The order of the levels of the Pöschl–Teller well

In the continuum in three dimensions, H = −∇² + V(r) (ħ = 1, mass ½), with V(r) = −240 sech²(r). A level's label starts with its number of radial nodes plus one. In what order do the lowest levels come, and how short a proof does each step have?

Bounds are rounded outwards (lower ones down, upper ones up), and each staircase's heights away from the curve that it bounds, sometimes with an extra margin. Gaps between levels come from the printed numbers.

At a fixed energy ε, the reduced radial function obeys w″ = Qw, with Q = ℓ(ℓ + 1)/r² + (V − ε). By Sturm's theorem its zeros count the sector's levels below ε, and raising Q can only remove zeros. So a staircase above Q can prove that one level is below ε, and a staircase below Q that the next is above. The table lists consecutive levels from a validated integration, with the running number of states, not counting spin. It then gives the gap to the next level, between the middles of their intervals and relative to the lower one's binding energy, a separating ε, and the fewest steps found for the two staircases, with at most 60 each and round radii.

level | E between | states | gap | ε | steps
1s | −196.1 and −195.9 | 1 | 14% | −182 | 4 + 2
1p | −168.4 and −168.3 | 4 | 14% | −156 | 8 + 5
2s | −144.01 and −143.99 | 5 | 1.3% | – | none found
1d | −142.11 and −142.10 | 10 | 15% | −131 | 8 + 8
2p | −120.39 and −120.38 | 13 | 2.6% | – | none found
1f | −117.29 and −117.28 | 20 | 15% | −109 | 9 + 9
3s | −100.01 and −99.99 | 21 | 1.8% | – | none found
2d | −98.20 and −98.19 | 26 | 4.3% | −96 | 53 + 22
1g | −93.95 and −93.94 | 35 | – | – | –

Three of these pairs of staircases are written out below. On a step of height ±k², let a be k times its length. Then y = w′/w becomes k(y + k tanh a)/(k + y tanh a) for +k², and k(y − k tan a)/(k + y tan a) for −k². w starts at zero, and the last step adds a zero if it's entered with y < −k. A wall is an infinitely high step, which starts w at zero or ends the count. Each row gives the radius where a step ends, its height (proved in interval arithmetic), a, the new y and the zeros so far. The proof itself uses unrounded a and y.

For 1p < −156, Q = 2/r² + 156 − 240 sech²(r), and a staircase above Q must give at least one zero:
r | height | a | y | zeros
0.084 | wall | – | ∞ | 0
0.155 | 201.2 | 1.007 | 18.55 | 0
0.225 | 5 | 0.1565 | 8.260 | 0
0.44 | −32.6 | 1.228 | −1.529 | 0
0.54 | −18.8 | 0.4336 | −4.226 | 0
0.67 | 2.6 | 0.2096 | −8.490 | 0
1.05 | 64.6 | 3.054 | 9.459 | 1
∞ | 156.1 | – | k ≈ 12.49 | 1

For 2s > −156, Q = 156 − 240 sech²(r), and a staircase below Q must give at most one zero:
r | height | a | y | zeros
0.43 | −84.1 | 3.943 | 8.875 | 1
0.54 | −44.6 | 0.7346 | 1.292 | 1
0.63 | −25.7 | 0.4563 | −1.063 | 1
0.74 | −9.3 | 0.3355 | −2.420 | 1
∞ | 10.9 | – | k ≈ 3.302 | 1

For 1d < −131, Q = 6/r² + 131 − 240 sech²(r), and a staircase above Q must give at least one zero:
r | height | a | y | zeros
0.16 | wall | – | ∞ | 0
0.255 | 131.5 | 1.089 | 14.39 | 0
0.34 | −1.7 | 0.1108 | 6.394 | 0
0.53 | −31 | 1.058 | −1.149 | 0
0.63 | −19.1 | 0.4370 | −3.638 | 0
0.75 | −1.5 | 0.1470 | −6.815 | 0
1 | 36.3 | 1.506 | 53.87 | 1
∞ | 131.2 | – | k ≈ 11.45 | 1

For 2p > −131, Q = 2/r² + 131 − 240 sech²(r), and a staircase below Q must give at most one zero:
r | height | a | y | zeros
0.105 | 75 | 0.9093 | 12.01 | 0
0.175 | −36.5 | 0.4229 | 4.905 | 0
0.53 | −66.6 | 2.897 | 8.166 | 1
0.62 | −45.4 | 0.6064 | 1.897 | 1
0.7 | −31 | 0.4454 | −0.6544 | 1
0.78 | −17.3 | 0.3327 | −2.212 | 1
0.9 | −3.5 | 0.2245 | −3.616 | 1
∞ | 16.6 | – | k ≈ 4.074 | 1

For 1f < −109, Q = 12/r² + 109 − 240 sech²(r), and a staircase above Q must give at least one zero:
r | height | a | y | zeros
0.2 | wall | – | ∞ | 0
0.29 | 178.4 | 1.202 | 16.01 | 0
0.36 | 30.8 | 0.3885 | 8.737 | 0
0.43 | −9.8 | 0.2191 | 4.958 | 0
0.62 | −26.6 | 0.9799 | −1.122 | 0
0.72 | −16.5 | 0.4062 | −3.256 | 0
0.83 | −2.4 | 0.1704 | −5.519 | 0
1 | 20.3 | 0.7659 | −12.43 | 0
∞ | 109.5 | – | k ≈ 10.46 | 1

For 3s > −109, Q = 109 − 240 sech²(r), and a staircase below Q must give at most two zeros:
r | height | a | y | zeros
0.35 | −132 | 4.021 | 9.505 | 1
0.44 | −104 | 0.9178 | −1.725 | 1
0.65 | −90 | 1.992 | 13.83 | 2
0.72 | −53 | 0.5096 | 4.734 | 2
0.79 | −40 | 0.4427 | 1.281 | 2
0.86 | −27 | 0.3637 | −0.6371 | 2
0.97 | −15 | 0.4260 | −2.588 | 2
1.1 | 3 | 0.2252 | −3.294 | 2
∞ | 22 | – | k ≈ 4.690 | 2